Choosing operators to bound an ionization energy: 6 electrons in 5 orbitals of [HC≡C···H···CN]⁺ with H1 1.45 Å from C2 and 1.18 Å from C5

The reacting complex [HC≡C···H···CN]⁺, with H1 1.45 Å from C2 and 1.18 Å from C5, in a straight line. Bond lengths in Å: C2–C3 1.19. We keep 6 electrons in 5 localized RHF/cc-pVDZ orbitals, and freeze the other 20. Filled in the mean field: 1 = σ(H1–C5), 2 = sp(C2), 3 = π(C2–C3). Empty: 4 = π*(C2–C3), 5 = σ*(H1–C5).

Let a_p and b_p remove an up and a down electron from orbital p, and E_pq = a_p†a_q + b_p†b_q. Then H = Σ h_pq E_pq + ½ Σ (pq|rs) (E_pq E_rs − δ_qr E_ps) is defined by these rounded integrals, with h_pq = h_qp and (pq|rs) = (qp|rs) = (rs|pq). Any others are set to zero. That can drop small repulsion integrals, apart from their mean field, which we add to h. With that and the rounding, this H is only a model of the active space. Energies are in millihartree.
h11 = −2641, h22 = −2985, h33 = −2516, h44 = −2285, h55 = −1902, h12 = −156, h15 = −189, h25 = 63, h34 = −290
(11|11) = 689, (11|22) = 334, (11|33) = 197, (11|44) = 225, (11|55) = 638, (22|22) = 675, (22|33) = 399, (22|44) = 479, (22|55) = 445, (33|33) = 520, (33|44) = 497, (33|55) = 246, (44|44) = 522, (44|55) = 290, (55|55) = 699
(12|12) = 11, (15|15) = 145, (23|23) = 24, (24|24) = 61, (25|25) = 58, (34|34) = 136, (35|35) = 3, (45|45) = 7
(11|15) = −28, (11|25) = 80, (11|34) = 44, (22|12) = 22, (22|15) = 80, (22|25) = −81, (22|34) = 130, (33|15) = 32, (33|25) = −57, (33|34) = −24, (44|12) = 3, (44|15) = 42, (44|25) = −72, (44|34) = 26, (55|12) = 24, (55|15) = 58, (55|25) = 68, (55|34) = 69
(12|15) = 35, (12|25) = 7, (12|34) = 3, (14|24) = −2, (15|25) = 5, (15|34) = 14, (23|24) = 35, (23|35) = −7, (23|45) = −11, (24|35) = −11, (24|45) = −18, (25|34) = −27, (35|45) = 4

Let E₁ be the lowest energy of this finite-basis H for 6 electrons with total spin 0 (sector 1), and E₂ that for 5 electrons with total spin 1/2 (sector 2), in the same orbitals. To bound E₂ − E₁ we need both energies from both sides. ⟨H⟩ is linear in the moments γ_pq = ⟨E_pq⟩ and Γ(pq|rs) = ⟨E_pq E_rs⟩ − δ_qr γ_ps, the spin-free one- and two-electron reduced density matrices (RDMs). As H is real, we can take the state to be real, with γ_pq = γ_qp and Γ(pq|rs) = Γ(rs|pq) = Γ(qp|sr). Minimizing ⟨H⟩ over all values of the moments that meet a chosen set of necessary conditions is a semidefinite program, and gives a lower bound (the variational 2-RDM method, or bootstrap).

Our operators are the excitations E_pq, the triplet excitations M_pq = √6 b_p†a_q, the singlet pairs S_pq = b_q a_p + b_p a_q, the triplet pairs T_pq = √6 a_q a_p, the hole pairs S† and T†, and c_p = √2 a_p and c†. The square roots only clear fractions. Averaging a state over all directions of its spin leaves γ and Γ unchanged, so we always do so, for trial states too. Then γ and Γ determine the averages of our operators' products. Normal ordering gives
⟨M_pq†M_rs⟩ = 3δ_pr γ_qs − Γ(qp|rs) − 2Γ(qs|rp)
⟨S_pq†S_rs⟩ = Γ(pr|qs) + Γ(ps|qr)
⟨T_pq†T_rs⟩ = Γ(pr|qs) − Γ(ps|qr)
For holes, add 2δ_pq w_rs + 2δ_rs w_pq − δ_ps w_rq − δ_rq w_ps to each Γ(pq|rs), where w = δ − γ.

The N-representability conditions that we impose are:
- Sum rules, two for the number of electrons and one for the total spin: in sector 1, Σ γ_pp = 6, Σ_r Γ(pq|rr) = 5γ_pq and Σ_r Γ(pr|rq) = −γ_pq, and in sector 2, Σ γ_pp = 5, Σ_r Γ(pq|rr) = 4γ_pq and Σ Γ(pq|qp) = −4.
- Box bounds: 0 ≤ γ_pp ≤ 2, 0 ≤ Γ(pp|qq) ≤ 4, and any other γ is within ±1 and Γ within ±2.
- ⟨A†A⟩ ≥ 0 for each single operator A above.
- The square O†O has ⟨O†O⟩ ≥ 0 for every real combination O of the operators in a chosen basis, so that their moment matrix ⟨A†B⟩ is positive semidefinite. It has a block for each type of operator, and the constant 1 counts as type E. Complete blocks give the P (S, T), Q (S†, T†) and G (E, M) conditions.

This H is small enough to diagonalize, so we do that first. To make a trial state for each sector, we take the main kets of its exact lowest state, and optimize and round their amplitudes. Each trial state, which we don't normalize, gives an upper bound. In its kets, pq creates the singlet pair a_p†b_q† + a_q†b_p†, pp creates a_p†b_p†, and a lone p creates a_p†.
ψ₁ = 200|11 22 33⟩ − 32|11 22 44⟩ − 14|22 33 55⟩ − 11|11 33 44⟩ − 4|11 33 55⟩ + 3|11 22 34⟩ − 2|11 23 45⟩ − 2|12 33 44⟩ + 2|22 44 55⟩ + |11 25 34⟩ − |15 22 34⟩
Its energy is U₁ ≈ −10788.283, and its correlation energy, counted from its first ket, is 38. The orbitals hold 1.99, 1.99, 1.95, 0.06 and 0.01 electrons.

ψ₂ = 100|11 33 2⟩ − 79|22 33 1⟩ + 23|11 34 2⟩ − 15|11 44 2⟩ + 13|22 44 1⟩ + 11|11 24 3⟩ − 8|33 55 2⟩ − 7|22 34 1⟩ − 6|11 33 5⟩ + 6|22 33 5⟩ − 6|25 33 1⟩ + 4|15 33 2⟩ + 3|13 22 4⟩ + 3|33 55 1⟩ + 2|33 44 1⟩ − |15 44 2⟩ + |22 34 5⟩ + |23 45 1⟩ − |25 34 1⟩ − |34 55 2⟩
Its energy is U₂ ≈ −10069.614, and its correlation energy, counted from the determinant of its most occupied natural orbitals, is 52. The orbitals hold 1.61, 1.37, 1.90, 0.10 and 0.02 electrons. We also solve each sector with complete blocks beforehand, and use those bounds and the exact energies to decide when to stop.

Each sector's gap is its U minus its lower bound, a gain is a rise of that bound, and the window on E₂ − E₁ is the sum of the two gaps. We use one basis for both sectors. We start from 21 operators, and add 20 by a quick search in sector 1 that, after each solve, takes the candidate with the highest estimated gain per operator. That gives this basis:
Block E: all but E14, E31 and E33
Block M: M11, M12, M15, M51, M55
Block S: S11, S15, S25, S55
Block S†: S11†, S15†, S55†
Block T: T15
Block T†: T15†
Block c: c1, c5
Block c†: c1†, c5†
The bounds are then −10819.4 and −10129.3.

At each step we look for single operators or groups of up to three that would rule out either sector's minimizer, and shortlist them by cheap estimates that use the trial states. We try each candidate by solving both sectors again, and keep the one that narrows the window most per operator. Those that we show or work through are picked afterwards: the winner, the best for each sector alone, and a sample that favours the better ones. We give each with the lowest eigenvalue that its block would have at each sector's minimizer. It can gain only where that is negative. Choices are made before rounding, and ties or very near ties are broken arbitrarily. Gains, losses and computed bounds follow from the rounded gaps, so a very small gain or loss shows as zero. Moments, matrix entries, weights and other diagnostics are each rounded from unrounded values, so they can disagree in the last digits, or show as zero when small. Numbers are computed in floating point unless they are called proved. Proved bounds are rounded outwards, and their differences come from the printed numbers. By the minimizer we mean the optimal moments, taken near their analytic centre if they aren't unique.

The dual solution is a certificate: it writes ⟨H⟩ as the bound plus nonnegative terms, such as weighted squares. A term's slack is its value in ψ, so the slacks add up to the gap and show where the bound, or ψ, falls short. In a tight certificate, an operator's square can therefore have a large weight only if the operator nearly annihilates ψ. A certificate's split into squares isn't unique, so squares that we quote in different places can come from different splits.

Step 1. The gaps are 31.1 and 59.7. We try 29 candidates, and show 5.
Sector 1. Terms with most slack, taking at most one from each block: the square of E34 − 0.63 E25 + 0.5 E22 − 0.92 + … with weight 203 has 8; the square of S33† with weight 50 has 5.
Sector 2. Slack in each block or other part of the certificate, leaving out any that rounds to zero: box bounds 1, single operators 14, E 40, M 1, S 2, S† 1, T 1.
The minimizer in sector 2 has γ22 = 1.423 (1.37 in ψ₂), Γ(12|12) = −0.063 (0.00 in ψ₂; coefficient 11 in ⟨H⟩, counting every term with this moment), γ11 = 1.584, Γ(11|11) = 1.19 and Γ(22|22) = 0.85. For O = S22† + 0.8 S11†,
⟨O†O⟩ = [4 − 4γ22 + 2Γ(22|22)] + 0.64[4 − 4γ11 + 2Γ(11|11)] + 3.2Γ(12|12) = 0.008 + 0.028 − 0.202 = −0.166, against 0.013 in ψ₂.
add | eigenvalue in sector 1 | in sector 2 | gain in sector 1 | in sector 2
E31 | −0.019 | −0.44 | 0.1 | 4.0
S14, S24 | 0 | −0.89 | 0.0 | 2.1
S22 | −0.038 | −0.10 | 3.0 | 5.5
S22† | −0.068 | −0.19 | 4.1 | 7.4
T34† | −1.8 | 0.12 | 0.3 | 0.0
We keep S22†, which puts a singlet pair into sp(C2). To see why S22† and S15† go together, note that S22†|11 33 5⟩ = −2 S15†|22 33 1⟩. These kets have amplitudes −6 and −79 in ψ₂, so they cancel in S22† + 0.15 S15†. Its square averages to 0.0030 in ψ₂, against 0.011 for S22† alone. The new certificate in sector 2 has S22† in the square of S22† + 0.54 S11† + 0.19 S15† + 0.11 S55†, with weight 44, and its cross terms with S22† supply 20 of the coefficient 58 of Γ(25|25) in ⟨H⟩.

Step 2. The gaps are 27.02 and 52.3. We try 28 candidates, and show 8.
Sector 2. The off-diagonal moments that lower the minimizer's energy most, relative to ψ₂, are Γ(34|34) = −0.57 (−0.28 in ψ₂; coefficient 136 in ⟨H⟩), Γ(24|24) = −0.35 (−0.02 in ψ₂; coefficient 61 in ⟨H⟩), Γ(22|25) = 0.13 (0.08 in ψ₂; coefficient −162 in ⟨H⟩) and Γ(15|15) = −0.15 (−0.09 in ψ₂; coefficient 145 in ⟨H⟩).
The minimizer in sector 2 has Γ(24|24) = −0.35 (−0.02 in ψ₂; coefficient 61 in ⟨H⟩), γ22 = 1.430 (1.37 in ψ₂), γ44 = 0.13, Γ(22|22) = 0.886 and Γ(44|44) = 0. For O = S22† + 0.2 S44†,
⟨O†O⟩ = [4 − 4γ22 + 2Γ(22|22)] + 0.04[4 − 4γ44 + 2Γ(44|44)] + 0.8Γ(24|24) = 0.052 + 0.139 − 0.280 = −0.089, against 0.14 in ψ₂.
add | eigenvalue 1 | eigenvalue 2 | gain 1 | gain 2
E14 | −1.8 | −1.0 | 0.36 | 3.3
M43 | −0.0036 | −0.016 | 0.07 | 0.0
S14, S24 | 0 | −0.90 | 0.00 | 2.1
S22 | −0.010 | −0.042 | 0.62 | 0.9
S34 | −1.7 | −0.053 | 0.28 | 0.0
S34† | −1.7 | −0.11 | 0.27 | 1.2
S44† | −0.12 | −0.13 | 4.99 | 2.5
T24†, T35† | −0.0043 | 0.43 | 0.15 | 0.0
We keep S44†, which puts a singlet pair into π*(C2–C3). Note that S22†|11 33 44⟩ = S44†|11 22 33⟩. These kets have amplitudes −11 and 200 in ψ₁, so they cancel in S22† + 0.055 S44†. Its square averages to 0.0016 in ψ₁, against 0.013 for S22† alone. The new certificate in sector 1 has S44† in the square of S22† + 0.09 S44† + 0.05 S55† + …, with weight 94, and its cross terms with S44† supply 33 of the coefficient 61 of Γ(24|24) in ⟨H⟩.

Step 3. The gaps are 22.03 and 49.8. We try 27 candidates, and show 9.
The minimizer in sector 2 has Γ(33|33) = 1.67 (1.85 in ψ₂), Γ(34|34) = −0.55 (−0.28 in ψ₂; coefficient 136 in ⟨H⟩), γ33 = 1.83, γ44 = 0.13 and Γ(44|44) = 0. For O = S33† + 0.3 S44†,
⟨O†O⟩ = [4 − 4γ33 + 2Γ(33|33)] + 0.09[4 − 4γ44 + 2Γ(44|44)] + 1.2Γ(34|34) = 0.02 + 0.31 − 0.66 = −0.33, against 0.080 in ψ₂.
add | eigenvalue 1 | eigenvalue 2 | gain 1 | gain 2
E31 | −0.018 | −0.44 | 0.05 | 3.0
M22 | −0.0085 | −0.089 | 0.10 | 0.5
M31, M54 | −3.3 | −0.43 | 0.23 | 0.0
M43 | −0.0025 | −0.019 | 0.05 | 0.0
M44 | −0.0063 | −0.94 | 0.05 | 1.0
S34 | −1.7 | −0.27 | 0.27 | 0.1
S44 | −0.0061 | −0.24 | 0.02 | 0.6
S33† | −0.34 | −0.51 | 12.92 | 11.5
S34† | −1.7 | −0.19 | 0.46 | 0.4
We keep S33†, which puts a singlet pair into π(C2–C3). Note that S33†|11 22 44⟩ = S44†|11 22 33⟩. These kets have amplitudes −32 and 200 in ψ₁, so they cancel in S33† + 0.16 S44†. Its square averages to less than 0.0001 in ψ₁, against 0.10 for S33† alone. The new certificate in sector 1 has S33† in the square of S33† + 0.17 S44† + 0.03 S22† + …, with weight 71, and its cross terms with S33† supply 48 of the coefficient 136 of Γ(34|34) in ⟨H⟩.

Step 4. The gaps are 9.11 and 38.3. We try 25 candidates, and show 8.
The minimizer in sector 1 has Γ(14|53) = 1.39 (0.00 in ψ₁; coefficient 0 in ⟨H⟩). For A = T15† and B = T34†,
⟨A†A⟩ = 6 − 3γ11 − 3γ55 + Γ(11|55) − Γ(15|51) = 0.00
⟨A†B⟩ = Γ(13|54) − Γ(14|53) = −1.40, ⟨B†B⟩ = 6 − 3γ33 − 3γ44 + Γ(33|44) − Γ(34|43) = 0
So O = A + B has ⟨O†O⟩ = −2.8, against 0 in ψ₁.
add | eigenvalue 1 | eigenvalue 2 | gain 1 | gain 2
E14 | −1.4 | −1.0 | 0.49 | 4.3
M13, M45 | −2.8 | −0.27 | 0.15 | 0.1
M21, M44 | −0.094 | −1.8 | 0.54 | 2.7
S12† | −0.033 | −0.059 | 0.40 | 0.9
S23†, S24† | −0.016 | −0.15 | 1.08 | 7.1
S34† | −1.4 | −0.19 | 1.54 | 0.2
T13†, T24† | −0.21 | 0.083 | 0.14 | 0.0
T34† | −1.4 | 0.031 | 0.15 | 0.0
We keep E14, which moves an electron from π*(C2–C3) to σ(H1–C5). Since E14 takes an electron from the nearly empty π*(C2–C3), it nearly annihilates ψ₂, and its square averages to only 0.011 there. The new certificate in sector 2 has E14 in the square of E14 + 0.06 E23 − 0.05 E41 − 0.01 E24 + …, with weight 50, and its cross terms with E14 supply −1.0 of the coefficient −4 of Γ(14|42) in ⟨H⟩.

Step 5. The gaps are 8.62 and 34.0. We try 26 candidates, and show 8.
Sector 1. Slack by part: single operators 1.0, E 6.4, M 0.1, S† 1.1.
The minimizer in sector 2 has Γ(23|42) = −0.38 (−0.26 in ψ₂; coefficient 70 in ⟨H⟩) and Γ(22|33) = 2.55 (2.61 in ψ₂). For A = S23† and B = S24†,
⟨A†A⟩ = 2 − γ22 − γ33 + Γ(22|33) + Γ(23|32) = 0
⟨A†B⟩ = −γ34 + Γ(22|34) + Γ(23|42) = −0.32, ⟨B†B⟩ = 2 − γ22 − γ44 + Γ(22|44) + Γ(24|42) = 0.58
So O = A + 0.4B has ⟨O†O⟩ = −0.16, against 0.017 in ψ₂.
add | eigenvalue 1 | eigenvalue 2 | gain 1 | gain 2
E31 | −0.0054 | −0.47 | 0.00 | 3.8
M22 | −0.015 | −0.039 | 0.24 | 0.5
S12 | −0.00019 | −0.0091 | 0.00 | 0.1
S22, S33, S44 | −0.029 | −0.20 | 1.03 | 4.5
S33, S44 | −0.0086 | −0.14 | 0.02 | 1.7
S12† | −0.015 | −0.051 | 0.12 | 0.6
S23†, S24† | −0.016 | −0.14 | 1.05 | 6.7
S34† | −0.032 | −0.016 | 1.13 | 0.1
We keep S23† and S24†. Note that S23†|11 34 2⟩ = −S24†|11 33 2⟩ and S23†|11 24 3⟩ = −S24†|11 33 2⟩. In ψ₂, |11 34 2⟩, |11 24 3⟩ and |11 33 2⟩ have amplitudes 23, 11 and 100, so they cancel in S23† + 0.34 S24†. Its square averages to 0.014 in ψ₂, against 0.078 for S23† alone. The new certificate in sector 2 has S24† in the square of S23† + 0.39 S24†, with weight 57, and its cross terms with S24† supply 45 of the coefficient 70 of Γ(23|42) in ⟨H⟩.

Step 6. The gaps are 7.57 and 27.31. We try 25 candidates, and show 9.
Sector 2. Slack by part: single operators 6.0, E 14.9, M 2.1, S 1.0, S† 3.1, T 0.2.
The minimizer in sector 1 has Γ(14|45) = 0.013 (0.000 in ψ₁; coefficient 0 in ⟨H⟩) and Γ(15|15) = −0.166 (−0.138 in ψ₁; coefficient 145 in ⟨H⟩). For A = M15, B = M44 and C = M51,
⟨A†A⟩ = 3γ55 − 2Γ(11|55) − Γ(15|51) = 0.042
⟨A†B⟩ = −2Γ(14|45) − Γ(15|44) = −0.027, ⟨B†B⟩ = 3γ44 − 3Γ(44|44) = 0.052
⟨A†C⟩ = −3Γ(15|15) = 0.499, ⟨B†C⟩ = −2Γ(14|45) − Γ(15|44) = −0.03, ⟨C†C⟩ = 3γ11 − 2Γ(11|55) − Γ(15|51) = 5.95
So O = A + 0.4B − 0.1C has ⟨O†O⟩ = −0.0092, against 0.0062 in ψ₁.
add | eigenvalue 1 | eigenvalue 2 | gain 1 | gain 2
E31 | −0.016 | −0.48 | 0.01 | 1.67
M34 | −0.0065 | −0.00037 | 0.00 | 0.00
M44 | −0.015 | −0.010 | 0.13 | 0.04
S25† | −0.0041 | −0.14 | 0.08 | 1.04
S45† | −0.017 | −0.014 | 1.09 | 0.56
T25, T34 | 0.0052 | −0.060 | 0.00 | 0.74
T12† | 0.0017 | −0.029 | 0.00 | 1.39
T24†, T35† | −0.0072 | 0.33 | 0.29 | 0.00
T25†, T34† | −0.0095 | −0.066 | 0.46 | 0.51
We keep E31, which moves an electron from σ(H1–C5) to π(C2–C3). The new certificate in sector 2 has E31 in the square of E31 + 0.9 E13 − 0.86 E32 + 0.66 E23 + …, with weight 10.

Step 7. The gaps are 7.56 and 25.64. We try 25 candidates, and show 9.
Sector 2. Terms with most slack: the square of E24 + 0.39 E32 − 0.23 E45 + 0.21 E42 + … with weight 94 has 4.2; the square of S22† + 0.49 S33† + 0.32 S11† + 0.2 S15† + … with weight 53 has 2.2; the square of M15 − 0.48 M55 − 0.1 M12 + 0.08 M11 + … with weight 108 has 2.0.
The minimizer in sector 2 has Γ(25|52) = 0.025 (0.000 in ψ₂; coefficient 58 in ⟨H⟩) and Γ(15|25) = −0.11 (−0.05 in ψ₂; coefficient 10 in ⟨H⟩). For A = M25, B = M12 and C = M51,
⟨A†A⟩ = 3γ55 − 2Γ(22|55) − Γ(25|52) = 0.014
⟨A†B⟩ = −3Γ(12|52) = 0.15, ⟨B†B⟩ = 3γ22 − 2Γ(11|22) − Γ(12|21) = 1.20
⟨A†C⟩ = −3Γ(15|25) = 0.33, ⟨B†C⟩ = −3Γ(12|15) = 0.14, ⟨C†C⟩ = 3γ11 − 2Γ(11|55) − Γ(15|51) = 4.74
So O = A − 0.1B − 0.07C has ⟨O†O⟩ = −0.025, against 0.021 in ψ₂.
add | eigenvalue 1 | eigenvalue 2 | gain 1 | gain 2
M21 | −0.0050 | −0.067 | 0.08 | 0.45
M25 | −0.0010 | −0.033 | 0.01 | 0.68
M25, M34, M43 | −0.041 | −0.14 | 0.47 | 2.27
M44 | −0.0060 | −0.0026 | 0.13 | 0.07
S22 | −0.0057 | −0.017 | 0.15 | 0.20
S13†, S45† | −0.032 | −0.021 | 1.20 | 0.74
S45† | −0.017 | −0.019 | 1.09 | 0.71
T12† | 0.0016 | −0.028 | 0.00 | 1.16
T24†, T35† | −0.0071 | 0.45 | 0.29 | 0.00
We keep S45†, which puts a singlet pair into π*(C2–C3) and σ*(H1–C5). Note that S23†|11 23 45⟩ = −2 S45†|11 22 33⟩ and S23†|11 25 34⟩ = S45†|11 22 33⟩. In ψ₁, |11 23 45⟩, |11 25 34⟩ and |11 22 33⟩ have amplitudes −2, 1 and 200, so they cancel in S23† − 0.025 S45†. Its square averages to 0.000001 in ψ₁, against 0.0012 for S23† alone. The new certificate in sector 1 has S45† in the square of S23† + 0.7 S24† − 0.06 S45†, with weight 98, and its cross terms with S45† supply −11 of the coefficient −22 of Γ(24|35) in ⟨H⟩.

Step 8. The gaps are 6.47 and 24.93. We try 26 candidates, and show 10.
Sector 1. Slack by part: single operators 0.8, E 4.4, M 0.1, S† 1.2.
Sector 1. Terms with most slack: the square of E55 + 0.99 E11 − 0.67 E12 − 1.98 + … with weight 187 has 1.4; the square of M45 with weight 19 has 0.6.
The minimizer in sector 2 has γ22 = 1.43 (1.37 in ψ₂). For A = T12† and B = T15†,
⟨A†A⟩ = 6 − 3γ11 − 3γ22 + Γ(11|22) − Γ(12|21) = 0
⟨A†B⟩ = −3γ25 + Γ(11|25) − Γ(12|51) = −0.181, ⟨B†B⟩ = 6 − 3γ11 − 3γ55 + Γ(11|55) − Γ(15|51) = 1.14
So O = A + 0.2B has ⟨O†O⟩ = −0.027, against 0.018 in ψ₂.
add | eigenvalue 1 | eigenvalue 2 | gain 1 | gain 2
M22 | −0.014 | −0.037 | 0.24 | 0.47
M25 | −0.0014 | −0.030 | 0.02 | 0.66
M25, M34, M43 | −0.031 | −0.092 | 0.07 | 1.65
M33, M34 | −0.022 | −0.015 | 0.20 | 0.18
S22 | −0.0054 | −0.018 | 0.17 | 0.19
S14† | −0.0033 | −0.010 | 0.02 | 0.16
S25† | −0.0051 | −0.021 | 0.09 | 0.28
S34† | −0.035 | −0.036 | 0.77 | 0.67
T12† | 0.0019 | −0.028 | 0.00 | 1.18
T24†, T35† | −0.0067 | 0.45 | 0.22 | 0.00
We keep S34†, which puts a singlet pair into π(C2–C3) and π*(C2–C3). Since S34† puts an electron into the nearly full π(C2–C3), it nearly annihilates ψ₁, and its square averages to only 0.0018 there. The new certificate in sector 1 has S34† in the square of S33† − 0.39 S22† − 0.35 S34† + 0.13 S44† + …, with weight 70, and its cross terms with S34† supply 38 of the coefficient 70 of Γ(23|24) in ⟨H⟩.

Step 9. The gaps are 5.70 and 24.26. We try 25 candidates, and show 7.
Sector 2. Off the diagonal, the energy is lowered most by Γ(34|34) = −0.36 (−0.28 in ψ₂; coefficient 136 in ⟨H⟩), Γ(22|25) = 0.12 (0.08 in ψ₂; coefficient −162 in ⟨H⟩) and Γ(15|15) = −0.15 (−0.09 in ψ₂; coefficient 145 in ⟨H⟩).
The minimizer in sector 2 has γ22 = 1.43 (1.37 in ψ₂). For A = T12† and B = T15†,
⟨A†A⟩ = 6 − 3γ11 − 3γ22 + Γ(11|22) − Γ(12|21) = 0
⟨A†B⟩ = −3γ25 + Γ(11|25) − Γ(12|51) = −0.180, ⟨B†B⟩ = 6 − 3γ11 − 3γ55 + Γ(11|55) − Γ(15|51) = 1.14
So O = A + 0.2B has ⟨O†O⟩ = −0.026, against 0.018 in ψ₂.
add | eigenvalue 1 | eigenvalue 2 | gain 1 | gain 2
M21, M22 | −0.026 | −0.088 | 0.49 | 0.80
M25 | −0.0012 | −0.035 | 0.02 | 0.70
M34 | −0.0020 | −0.0027 | 0.02 | 0.08
M44 | −0.0081 | −0.0025 | 0.45 | 0.05
S25† | −0.0052 | −0.028 | 0.11 | 0.31
S35† | −0.0014 | −0.0050 | 0.02 | 0.08
T12† | 0.0016 | −0.028 | 0.00 | 1.08
We keep T12†, which puts a triplet pair into σ(H1–C5) and sp(C2).

Step 10. The gaps are 5.70 and 23.18. We try 25 candidates, and show 6.
The minimizer in sector 2 has Γ(25|25) = −0.11 (−0.03 in ψ₂; coefficient 58 in ⟨H⟩) and Γ(25|52) = 0.023 (0.000 in ψ₂; coefficient 58 in ⟨H⟩). For A = M25, B = M12 and C = M52,
⟨A†A⟩ = 3γ55 − 2Γ(22|55) − Γ(25|52) = 0.015
⟨A†B⟩ = −3Γ(12|52) = 0.14, ⟨B†B⟩ = 3γ22 − 2Γ(11|22) − Γ(12|21) = 1.20
⟨A†C⟩ = −3Γ(25|25) = 0.33, ⟨B†C⟩ = −Γ(12|25) − 2Γ(15|22) = −0.11, ⟨C†C⟩ = 3γ22 − 2Γ(22|55) − Γ(25|52) = 4.16
So O = A − 0.1B − 0.1C has ⟨O†O⟩ = −0.028, against 0.041 in ψ₂.
add | eigenvalue 1 | eigenvalue 2 | gain 1 | gain 2
M21 | −0.0044 | −0.015 | 0.10 | 0.04
M22 | −0.013 | −0.017 | 0.30 | 0.21
M25, M34, M43 | −0.022 | −0.10 | 0.09 | 1.84
M25, M52 | −0.0032 | −0.056 | 0.03 | 1.75
M44 | −0.0081 | −0.0025 | 0.45 | 0.02
S12† | −0.039 | −0.061 | 0.11 | 0.21
We keep M25 and M52. The new certificate in sector 2 has M52 in the square of M55 + 0.85 M15 + 0.75 M25 − 0.08 M52 + …, with weight 39, and its cross terms with M52 supply 14 of the coefficient 58 of Γ(25|25) in ⟨H⟩.

Step 11. The gaps are 5.67 and 21.43. We try 25 candidates, and show 10.
The minimizer in sector 2 has Γ(15|15) = −0.15 (−0.09 in ψ₂; coefficient 145 in ⟨H⟩) and Γ(12|25) = 0.081 (0.047 in ψ₂; coefficient 14 in ⟨H⟩). For A = S25, B = S55, C = S11 and D = S12,
⟨A†A⟩ = Γ(22|55) + Γ(25|52) = 0.023
⟨A†B⟩ = 2Γ(25|55) = −0.003, ⟨B†B⟩ = 2Γ(55|55) = 0.045
⟨A†C⟩ = 2Γ(12|15) = −0.087, ⟨B†C⟩ = 2Γ(15|15) = −0.29, ⟨C†C⟩ = 2Γ(11|11) = 2.41
⟨A†D⟩ = Γ(12|25) + Γ(15|22) = 0.110, ⟨B†D⟩ = 2Γ(15|25) = −0.07, ⟨C†D⟩ = 2Γ(11|12) = 0.94, ⟨D†D⟩ = Γ(11|22) + Γ(12|21) = 1.04
So O = A + 0.7B + 0.2C − 0.2D has ⟨O†O⟩ = −0.037, against 0.012 in ψ₂.
add | eigenvalue 1 | eigenvalue 2 | gain 1 | gain 2
M22 | −0.014 | −0.078 | 0.32 | 0.53
M22, M34, M43 | −0.027 | −0.13 | 0.57 | 2.22
M34, M43 | −0.026 | −0.10 | 0.23 | 1.21
M44 | −0.0083 | −0.0021 | 0.57 | 0.08
S12 | 0.0014 | −0.025 | 0.00 | 1.45
S44 | −0.0043 | −0.00085 | 0.03 | 0.13
S12† | −0.039 | −0.012 | 0.09 | 0.04
S25† | −0.0056 | −0.029 | 0.14 | 0.89
T34 | 0.0037 | −0.014 | 0.00 | 0.13
T34† | −0.012 | −0.0075 | 0.04 | 0.17
We keep S12, which takes a singlet pair from σ(H1–C5) and sp(C2). The new certificate in sector 2 has S12 in the square of S25 + 0.93 S55 + 0.4 S15 − 0.11 S12 + …, with weight 80.

Step 12. The gaps are 5.67 and 19.98. We try 23 candidates, and show 7.
The minimizer in sector 1 has Γ(12|22) = −0.005 (0.000 in ψ₁; coefficient 44 in ⟨H⟩) and Γ(11|22) = 3.949 (3.965 in ψ₁). For A = M22, B = M11 and C = M21,
⟨A†A⟩ = 3γ22 − 3Γ(22|22) = 0
⟨A†B⟩ = −Γ(11|22) − 2Γ(12|21) = 0.009, ⟨B†B⟩ = 3γ11 − 3Γ(11|11) = 0.001
⟨A†C⟩ = 3γ12 − 3Γ(12|22) = 0.022, ⟨B†C⟩ = −3Γ(11|12) = −0.012, ⟨C†C⟩ = 3γ11 − 2Γ(11|22) − Γ(12|21) = 0.04
So O = A − 0.8B − 0.6C has ⟨O†O⟩ = −0.037, against 0.0045 in ψ₁.
add | eigenvalue 1 | eigenvalue 2 | gain 1 | gain 2
M21, M22 | −0.025 | −0.088 | 0.54 | 0.90
M21, M34, M43 | −0.031 | −0.11 | 0.43 | 1.76
M33 | −0.015 | −0.014 | 0.11 | 0.09
M34, M43 | −0.026 | −0.10 | 0.23 | 1.20
M44 | −0.0083 | −0.00066 | 0.57 | 0.01
S22, S33, S44 | −0.029 | −0.12 | 0.51 | 1.25
S44 | −0.0046 | −0.0010 | 0.04 | 0.11
We keep M21, M34 and M43. The new certificate in sector 2 has M43 in the square of M34 − 0.87 M25 − 0.64 M11 − 0.22 M43 + …, with weight 11, and its cross terms with M43 supply −8.3 of the coefficient −22 of Γ(24|35) in ⟨H⟩.

Step 13. The gaps are 5.24 and 18.22. We try 23 candidates, and show 7.
The minimizer in sector 2 has Γ(15|15) = −0.146 (−0.09 in ψ₂; coefficient 145 in ⟨H⟩), Γ(45|45) = 0.0191 (0.001 in ψ₂; coefficient 7 in ⟨H⟩), Γ(11|11) = 1.23, Γ(14|14) = 0.032, Γ(44|44) = 0.071 and Γ(55|55) = 0.0221. For O = S55 − 0.3 S44 + 0.13 S11,
⟨O†O⟩ = 2Γ(55|55) + 0.18Γ(44|44) + 0.0338Γ(11|11) − 1.2Γ(45|45) + 0.52Γ(15|15) − 0.156Γ(14|14) = 0.0442 + 0.0128 + 0.0416 − 0.0229 − 0.0759 − 0.0050 = −0.0052, against 0.017 in ψ₂.
add | eigenvalue 1 | eigenvalue 2 | gain 1 | gain 2
M44 | −0.023 | −0.055 | 0.52 | 0.80
S44 | −0.0013 | −0.0082 | 0.02 | 0.11
S13† | −0.022 | −0.053 | 0.08 | 0.48
S25† | −0.0082 | −0.016 | 0.36 | 0.12
S35† | −0.00047 | −0.020 | 0.02 | 0.42
T25 | 0.0043 | −0.0066 | 0.00 | 0.06
T25†, T34† | −0.0085 | −0.033 | 0.45 | 0.91
We keep M44, which flips the spin in π*(C2–C3).

Step 14. The gaps are 4.72 and 17.42. We try 23 candidates, and show 8.
Sector 1. Terms with most slack: the square of E55 + 0.93 E11 + 0.51 E21 − 2.25 + … with weight 281 has 1.0; the square of S22† + 0.13 S11† + 0.1 S33† + 0.09 S44† + … with weight 162 has 0.8; the square of M55 + 0.82 M15 + 0.78 M44 + 0.75 M11 + … with weight 30 has 0.22.
The minimizer in sector 2 has Γ(22|22) = 0.879 (0.74 in ψ₂), Γ(11|22) = 2.068 (1.97 in ψ₂), γ22 = 1.425, Γ(12|21) = −1.04 and Γ(12|22) = 0.478. For O = M12 + 0.9 M22,
⟨O†O⟩ = [3γ22 − 2Γ(11|22) − Γ(12|21)] + 0.81[3γ22 − 3Γ(22|22)] − 5.4Γ(12|22) = 1.179 + 1.327 − 2.581 = −0.075, against 0.12 in ψ₂.
add | eigenvalue 1 | eigenvalue 2 | gain 1 | gain 2
M22 | −0.018 | −0.078 | 0.35 | 0.75
S22 | −0.0069 | −0.035 | 0.37 | 0.49
S22, S34 | −0.015 | −0.035 | 0.43 | 0.57
S44 | −0.0019 | −0.016 | 0.02 | 0.16
S12† | −0.024 | −0.046 | 0.21 | 0.77
S14† | −0.00016 | −0.0092 | 0.00 | 0.02
T25† | −0.00070 | −0.014 | 0.01 | 0.20
T34† | −0.0036 | −0.020 | 0.01 | 0.63
We keep M22, which flips the spin in sp(C2). The operator M22 + 1.3 M12 puts an electron into the combination of orbitals φ2 + 1.3φ1 (where φ_p is orbital p), which already holds 1.97 electrons. So its square averages to only 0.13 in ψ₂, against 1.9 for M22 alone. The new certificate in sector 2 has M22 in the square of M15 + 0.51 M25 + 0.47 M34 + 0.35 M22 + 0.34 M12 + …, with weight 27, and its cross terms with M22 supply −28 of the coefficient −162 of Γ(22|25) in ⟨H⟩.

Step 15. The gaps are 4.37 and 16.67. We try 23 candidates, and show 7.
Sector 2. Terms with most slack: the square of E24 − 0.29 E45 + 0.27 E23 + 0.26 E32 + … with weight 84 has 3.3; the square of S22† + 0.3 S33† + 0.2 S11† + 0.19 S15† + … with weight 46 has 1.8; the square of M15 + 0.69 M25 − 0.14 M34 − 0.12 M12 + … with weight 110 has 1.3.
Sector 2. Off the diagonal, the energy is lowered most by Γ(24|24) = −0.19 (−0.02 in ψ₂; coefficient 61 in ⟨H⟩), Γ(22|34) = 0.268 (0.296 in ψ₂; coefficient 260 in ⟨H⟩) and Γ(15|15) = −0.14 (−0.09 in ψ₂; coefficient 145 in ⟨H⟩).
The minimizer in sector 1 has Γ(25|25) = −0.09 (−0.04 in ψ₁; coefficient 58 in ⟨H⟩) and Γ(35|45) = −0.005 (0.000 in ψ₁; coefficient 8 in ⟨H⟩). For A = S55, B = S34, C = S11 and D = S22,
⟨A†A⟩ = 2Γ(55|55) = 0.0234
⟨A†B⟩ = 2Γ(35|45) = −0.010, ⟨B†B⟩ = Γ(33|44) + Γ(34|43) = 0.014
⟨A†C⟩ = 2Γ(15|15) = −0.302, ⟨B†C⟩ = 2Γ(13|14) = 0.00, ⟨C†C⟩ = 2Γ(11|11) = 3.98
⟨A†D⟩ = 2Γ(25|25) = −0.185, ⟨B†D⟩ = 2Γ(23|24) = 0.00, ⟨C†D⟩ = 2Γ(12|12) = 0.01, ⟨D†D⟩ = 2Γ(22|22) = 3.97
So O = A + 0.4B + 0.1C + 0.05D has ⟨O†O⟩ = −0.011, against 0.0090 in ψ₁.
add | eigenvalue 1 | eigenvalue 2 | gain 1 | gain 2
S22 | −0.0081 | −0.025 | 0.62 | 0.33
S22, S34 | −0.013 | −0.026 | 0.63 | 0.54
S22, S34, S44 | −0.013 | −0.058 | 0.63 | 1.81
S12† | −0.020 | −0.040 | 0.21 | 1.02
S25† | −0.0084 | −0.0055 | 0.25 | 0.03
T25 | 0.0054 | −0.0021 | 0.00 | 0.01
T25, T34 | 0.0042 | −0.043 | 0.00 | 0.63
We keep S12†, which puts a singlet pair into σ(H1–C5) and sp(C2).

Step 16. The gaps are 4.16 and 15.65. We try 22 candidates, and show 8.
Sector 2. Slack by part: single operators 1.1, E 7.4, M 3.5, S 0.5, S† 2.9, T 0.2, T† 0.1.
The minimizer in sector 1 has Γ(25|25) = −0.090 (−0.04 in ψ₁; coefficient 58 in ⟨H⟩), Γ(15|15) = −0.152 (−0.138 in ψ₁; coefficient 145 in ⟨H⟩), Γ(11|11) = 1.99, Γ(12|12) = 0.01, Γ(22|22) = 1.98 and Γ(55|55) = 0.0117. For O = S55 + 0.08 S11 + 0.04 S22,
⟨O†O⟩ = 2Γ(55|55) + 0.0128Γ(11|11) + 0.0032Γ(22|22) + 0.32Γ(15|15) + 0.16Γ(25|25) + 0.0128Γ(12|12) = 0.0234 + 0.0255 + 0.0063 − 0.0486 − 0.0144 + 0.0001 = −0.0077, against 0.0023 in ψ₁.
add | eigenvalue 1 | eigenvalue 2 | gain 1 | gain 2
M13, M23, M32 | −0.0010 | −0.014 | 0.00 | 0.02
M33 | 0 | −0.031 | 0.00 | 0.39
S22 | −0.0077 | −0.040 | 0.65 | 0.80
S22, S33, S44 | −0.0079 | −0.11 | 0.66 | 2.17
T25 | 0.0058 | −0.010 | 0.00 | 0.23
T25, T34 | 0.0041 | −0.042 | 0.00 | 0.76
T14†, T24† | −0.0078 | 0 | 0.06 | 0.00
T14†, T24†, T35† | −0.012 | 0 | 0.45 | 0.00
We keep S22, which takes a singlet pair from sp(C2).

Step 17. The gaps are 3.51 and 14.85. We try 20 candidates, and show 8.
Sector 1. Slack by part: single operators 0.25, E 1.71, M 0.62, S 0.16, S† 0.74, T† 0.03.
Sector 1. Terms with most slack: the square of E15 + 0.89 E34 − 0.88 E11 + 1.13 + … with weight 82 has 0.6; the square of M55 + 0.36 M44 − 0.34 M12 − 0.31 M22 + … with weight 66 has 0.44.
The minimizer in sector 2 has Γ(24|24) = −0.166 (−0.02 in ψ₂; coefficient 61 in ⟨H⟩), Γ(34|34) = −0.329 (−0.28 in ψ₂; coefficient 136 in ⟨H⟩), Γ(22|22) = 0.82, Γ(23|23) = 0.03, Γ(33|33) = 1.77 and Γ(44|44) = 0.064. For O = S44 + 0.2 S22 + 0.2 S33,
⟨O†O⟩ = 2Γ(44|44) + 0.08Γ(22|22) + 0.08Γ(33|33) + 0.8Γ(24|24) + 0.8Γ(34|34) + 0.16Γ(23|23) = 0.128 + 0.066 + 0.142 − 0.133 − 0.263 + 0.005 = −0.055, against 0.055 in ψ₂.
add | eigenvalue 1 | eigenvalue 2 | gain 1 | gain 2
M23, M32 | −0.0016 | 0 | 0.02 | 0.00
M33 | 0 | −0.025 | 0.00 | 0.31
S33, S44 | −0.0011 | −0.10 | 0.01 | 1.37
S34 | −0.011 | −0.0080 | 0.01 | 0.25
S13† | −0.0063 | −0.028 | 0.11 | 0.30
S14† | −0.0019 | −0.00065 | 0.04 | 0.01
S25† | −0.0074 | −0.0068 | 0.37 | 0.13
S35† | −0.00087 | −0.011 | 0.03 | 0.14
We keep S33 and S44. The new certificate in sector 2 has S33 in the square of S44 − 0.5 S25 + 0.21 S22 + 0.19 S33 + …, with weight 33, and its cross terms with S33 supply 25 of the coefficient 136 of Γ(34|34) in ⟨H⟩.

With 22 operators added, the gaps are 3.50 and 13.48. We stop here to keep the program small. Complete blocks would leave 2.409 and 11.68. This is what each of the earlier choices is now worth:
operators | loss in sector 1 if removed | in sector 2
S22† | 4.33 | 2.29
S44† | 4.79 | 0.97
S33† | 1.20 | 0.64
E14 | 0.02 | 0.42
S23†, S24† | 0.68 | 0.64
E31 | 0.02 | 1.36
S45† | 0.66 | 0.05
S34† | 0.60 | 0.46
T12† | 0.01 | 0.00
M25, M52 | 0.20 | 5.21
S12 | 0.00 | 0.89
M21, M34, M43 | 0.81 | 4.16
M44 | 0.33 | 1.85
M22 | 0.51 | 1.06
S12† | 0.22 | 1.20
S22 | 0.63 | 2.12

The sum-of-squares certificate for the conditions that we chose, rounded to rational numbers and verified in exact arithmetic, proves E₁ ≥ −10791.79. These are some of its main squares:
weight | operator | slack
227 | E34 + 0.16 E43 + 0.16 E22 − 0.4 + … | 0.36
200 | S22† + 0.11 S11† + 0.08 S34† + 0.07 S44† + … | 0.28
178 | S11† + 0.29 S12† − 0.23 S15† + 0.08 S55† + … | 0.05
86 | S33† + 0.16 S44† − 0.13 S34† + … | 0.01

The sum-of-squares certificate for the conditions that we chose, rounded to rational numbers and verified in exact arithmetic, proves E₂ ≥ −10083.10. These are some of its main squares:
weight | operator | slack
377 | E55 + 0.91 E11 + 0.51 E22 − 2.41 + … | 0.7
181 | M15 + 0.46 M25 + 0.12 M22 − 0.09 M55 + … | 1.3
164 | E34 + 0.49 E22 − 0.36 E25 − 0.8 + … | 1.3
14 | M55 − 0.86 M12 − 0.62 M22 − 0.43 M11 + … | 1.0

With the trial states, we have proved −10791.79 ≤ E₁ ≤ −10788.28 and −10083.10 ≤ E₂ ≤ −10069.61, and so 705.18 ≤ E₂ − E₁ ≤ 722.18. In particular, sector 1 is the lower. This holds for this rounded H, and is not a bound for the real molecule. Our earlier diagonalization gave E₂ − E₁ ≈ 717.54.